Lowest level of an undecomino with hard, attractive and free walls

· · A · · ·
· · B C D E
F G H I J ·
· K · · · ·

In the union of these 11 unit squares, a particle has the energy ∫|∇ψ|² + ∮αψ², so that ∂ψ/∂n + αψ = 0 on the boundary. Here α = 0 (free, or Neumann) along the left of F and the top of CDE; α = −1.5 along the left of K, the right of K and the right of A; and α = ∞ (hard, ψ = 0) on every other wall. Bound the lowest eigenvalue λ, in the continuum, and decide its sign. Then bound the probabilities of some well-occupied squares.

Bounds, including those on probabilities, are rounded outwards (lower ones down, upper ones up). Gaps and the probabilities' ranges come from the printed numbers.

Along a straight run of squares, the energy per unit probability is at least the lowest level of an interval with the same length and end coefficients.

direction | runs | length | α at the ends | level ≥
along x | A | 1 | −1.5, ∞ | −1.659
along x | BCDE | 4 | ∞, ∞ | 0.616
along x | FGHIJ | 5 | 0, ∞ | 0.098
along x | K | 1 | −1.5, −1.5 | −3.922
along y | ABH | 3 | ∞, ∞ | 1.096
along y | CI, DJ | 2 | 0, ∞ | 0.616
along y | E | 1 | 0, ∞ | 2.467
along y | F | 1 | ∞, ∞ | 9.869
along y | GK | 2 | ∞, ∞ | 2.467

No square's two runs are cheaper than K's, so slicing gives λ ≥ −1.455.

From above, try a piecewise bilinear ψ with these corner values:

 ·  ·  0  0  ·  ·  ·
 ·  ·  0 10 11  6  0
 0  0  0  7  8  0  0
 0  0  0  0  0  0  ·
 ·  0  0  ·  ·  ·  ·

Summed over A to K, ∫|∇ψ|² = (400 + 456 + 60 + 384 + 144 + 0 + 0 + 196 + 340 + 256 + 0)/6 = 1118/3 and ∫ψ² = (400 + 876 + 2946 + 1596 + 144 + 0 + 0 + 196 + 676 + 256 + 0)/36 = 3545/18. The integral of ψ² is 100/3 where α = −1.5. So λ ≤ 5808/3545 ≤ 1.639.

Hersch's method gives each shared edge its own number p, and adds p∫ψ² over that edge to the energy on one side and −p∫ψ² on the other, which changes nothing in total. Each square then separates into intervals with these Robin coefficients at their ends (α at walls), and λ is at least the lowest square's level. The table gives each interval's two coefficients and its ground state, with rounded constants and coordinates measured within the square, and adds up the exact levels, each rounded down.

square | x ends: ground state | y ends: ground state | level ≥
A | (∞, −1.5): sinh(1.29x) | (0.1, ∞): sin(1.63(1−y)) | −1.659 + 2.663 = 1.004
B | (∞, 0): sin(πx/2) | (−1, −0.1): cosh(1.23(1−y) − 0.082) | 2.467 − 1.503 = 0.964
C | (0, 0.5): cos(0.653x) | (0.7, 0): cos(0.751(1−y)) | 0.426 + 0.563 = 0.989
D | (−0.5, 1.4): sin(0.392(1−x) + 0.27) | (1.1, 0): cos(0.890(1−y)) | 0.153 + 0.792 = 0.945
E | (−1.4, ∞): sinh(1.14(1−x)) | (∞, 0): sin(πy/2) | −1.301 + 2.467 = 1.166
F | (0, −2.9): cosh(2.92x) | (∞, ∞): sin(πy) | −8.510 + 9.869 = 1.359
G | (2.9, 1.7): sin(1.78x + 0.55) | (−1.6, ∞): sinh(1.43(1−y)) | 3.174 − 2.031 = 1.143
H | (−1.7, 0.1): cosh(1.79(1−x) + 0.056) | (∞, 1): sin(2.03y) | −3.195 + 4.115 = 0.920
I | (−0.1, 0.5): cos(0.555x + 0.18) | (∞, −0.7): sin(0.921y) | 0.308 + 0.847 = 1.155
J | (−0.5, ∞): sin(1.17(1−x)) | (∞, −1.1): sinh(0.553y) | 1.358 − 0.307 = 1.051
K | (−1.5, −1.5): cosh(1.98x − 0.99) | (∞, 1.6): sin(2.20y) | −3.922 + 4.838 = 0.916

Hence λ ≥ 0.916, set by K. Subdividing tightens this. Each row below uses the optimal p on its grid for the lower bound, and Rayleigh–Ritz with piecewise biquadratic functions for the upper one. The best trial state's kinetic energy is 1.89. Graded parts grow as 1:3:5:… from both ends.

parts per side | numbers p | functions | lower | upper | gap/kinetic energy | time
1 | 12 | 35 | 0.972 | 1.440 | 25% | 8 ms
2 equal | 68 | 161 | 1.147 | 1.427 | 15% | 20 ms
4 graded | 312 | 677 | 1.401 | 1.422 | 1.1% | 50 ms
8 graded | 1328 | 2765 | 1.4145 | 1.4199 | 0.29% | 0.2 s
16 graded | 5472 | 11165 | 1.4180 | 1.4196 | 0.085% | 0.8 s

The attraction is too weak to pull λ below zero, which the printed certificate is the first to prove.

Add a potential ±v where the ground state has probability P. As a trial state it gives λ(±v) ≤ λ ± vP, so with λ ≤ 1.4196, Hersch's lower bounds on λ(+v) and λ(−v) confine P.

place | v | λ(+v) ≥ | λ(−v) ≥ | proved range of P | best trial state
C | 0.2 | 1.4947 | 1.3369 | 37.5% to 41.4% | 39.6%
D | 0.5 | 1.5204 | 1.2895 | 20.1% to 26.1% | 23.0%
B | 0.5 | 1.4719 | 1.3544 | 10.4% to 13.1% | 11.7%
A | 1 | 1.4849 | 1.2926 | 6.5% to 12.7% | 8.9%